Delsarte–Yudin bounds for 29 axes on ℝP³ with the long-range repulsion −r^(3/2)

N = 29 undirected axes in ℝ⁴ act as classical particles. Two at an angle θ have the distance r = sin θ. (As unit quaternions they are orientations of a rigid body, and θ is half the rotation angle.) The energy E sums −r^(3/2) over all 406 pairs, and E₀ is its minimum.

Bounds are rounded outwards (lower ones down, upper ones up). Gaps come from the printed bounds, and shares of the gap are rounded so that they add up.

With t = cos²θ, a pair has f(t) = −(1 − t)^(3/4). The zonal polynomials of ℝP³ are P₁ = (4t − 1)/3, P₂ = (16t² − 12t + 1)/5, P₃ = (64t³ − 80t² + 24t − 1)/7, P₄ = (256t⁴ − 448t³ + 240t² − 40t + 1)/9, … By the addition theorem, each structure factor S_k = 1 + (2/29) Σ_pairs P_k(t) is a sum of squares. For h = Σ c_k P_k,
E = 420.5 c₀ − 14.5 h(1) + Σ_pairs (f − h) + 14.5 Σ_(k≥1) c_k S_k,
so E₀ ≥ 420.5 c₀ − 14.5 h(1) if h ≤ f and c₁, c₂, … ≥ 0.

Where should h touch f? The uniform moments are ⟨t^j⟩ = 1/4, 1/8, 5/64, 7/128, … If S₁ to S_m vanished, a particle's 28 partners would have Σ t^j = 29⟨t^j⟩ − 1 = 25/4, 21/8, 81/64, 75/128, … up to j = m. Rule m, the Gauss or Radau quadrature for these sums, puts w partners at each root t of a polynomial. As f's derivatives are nonnegative, its Hermite interpolant there is an h ≤ f. Each has c_k ≥ 0, and proves E₀ ≥ 14.5 Σ w f. The last column is the rule's own 1 + Σ w P_(m+1)(t), which no real configuration can make negative. All entries are calculated from the unrounded t and w.
m | polynomial | t (w) | f(t) | lower bound | S_(m+1)
1 | 112t − 25 | 0.223 (28) | −0.8274 | −335.94 | −3.9
2 | t(50t − 21) | 0 (13.12), 0.420 (14.88) | −1.000, −0.6646 | −333.633 | −1.5
3 | 304t² − 168t + 9 | 0.060 (17.44), 0.493 (10.56) | −0.9546, −0.6013 | −333.4491 | 1.0
At m = 4, the rule has a root outside (0, 1). Rule 3 has S₅ = 3.4, S₆ = −1.3, S₇ = 1.4, S₈ = 1.2, S₉ = 1.5.

For an explicit h of degree 3, round the nodes to 0.05, 0.05, 0.5, 0.5 (doubled where h is tangent). Calculated unrounded and shown to 6 decimals, f's divided differences are
order 0: −0.962261, −0.962261, −0.594604, −0.594604
order 1: 0.759679, 0.817016, 0.891905
order 2: 0.127414, 0.166422
order 3: 0.086684
h = −0.962261 + 0.759679(t − 0.05) + 0.127414(t − 0.05)² + 0.086684(t − 0.05)²(t − 0.5)
= −1.000034 + 0.751489t + 0.075404t² + 0.086684t³
= −0.795965 + 0.642601 P₁ + 0.057424 P₂ + 0.009481 P₃.
Here f − h = (t − 0.05)²(t − 0.5)² f⁽⁴⁾(ξ)/24 ≥ 0, h(1) = −0.08646 and E₀ ≥ −333.450.

Rule 3 violates S₆ ≥ 0. Linear programs go further, with h ≤ f proved in interval arithmetic.
degree | k > 3 held at S_k ≈ 0 | nearest shells t (w) with w ≥ 0.01, uncertified | lower bound | next S_k ≤ −0.002 (k ≤ 16) | seconds
6 | 6 | 0 (4.99), 0.095 (13), 0.5 (10.01) | −333.4432 | S₇ = −0.0046 | 0.05
7 | 6, 7 | 0.0005 (5.06), 0.096 (12.94), 0.5 (10.01) | −333.4432 | – | 0.05

The best of 1000 numerical descents has, numerically, 6 kinds of site (6 + 6 + 6 + 6 + 3 + 2), with t from 8×10⁻⁸ to 0.625. Its verified energy gives −333.4432 ≤ E₀ ≤ −333.4262. Random positions average −322.72, so the correlation energy (the amount that the upper bound saves) is 10.71. Relative to the correlation energy, the gap is 23% at degree 1, 1.9% at 2, 0.21% at 3, 0.16% at 6 and 0.16% at 7.

Of the remaining gap of 0.0170, Σ (f − h) supplies 46.7% (all shares are uncertified, and from unrounded values). Here the trial's pairs are assigned to the relaxed optimum's nearest shell in t:
r | partners, relaxed | partners, trial | share of gap
0.707 | 10.0 | 9.1 | 35.8%
0.951 | 12.9 | 11.24 | 10.8%
1.000 | 5.06 | 7.66 | 0.1%
The S_k supply 53.3%. Forbidding P_k at degree 7 adds the last column to the relative gap. A 0 means zero within the solvers' tolerance.
k | c_k | relaxed S_k | trial S_k | share of gap | loss
1 | 0.643 | 0 | 1.0×10⁻⁶ | under 0.1% | 571%
2 | 0.0572 | 0 | 0.0011 | 5.2% | 21%
3 | 0.00950 | 0 | 0.0093 | 7.6% | 1.7%
4 | 0 | 1.2 | 1.6 | 0% | 0
5 | 0 | 2.6 | 1.8 | 0% | 0
6 | 0.000616 | 0 | 0.45 | 23.6% | 0.055%
7 | 0.000259 | 0 | 0.76 | 16.9% | 0.00016%

No slack term can exceed the gap, so a ground state has every r ≥ 0.34 (by interval bounds on the last f − h; the trial's least is 0.613) and S₁ ≤ 0.0170/(14.5c₁) ≤ 0.0019.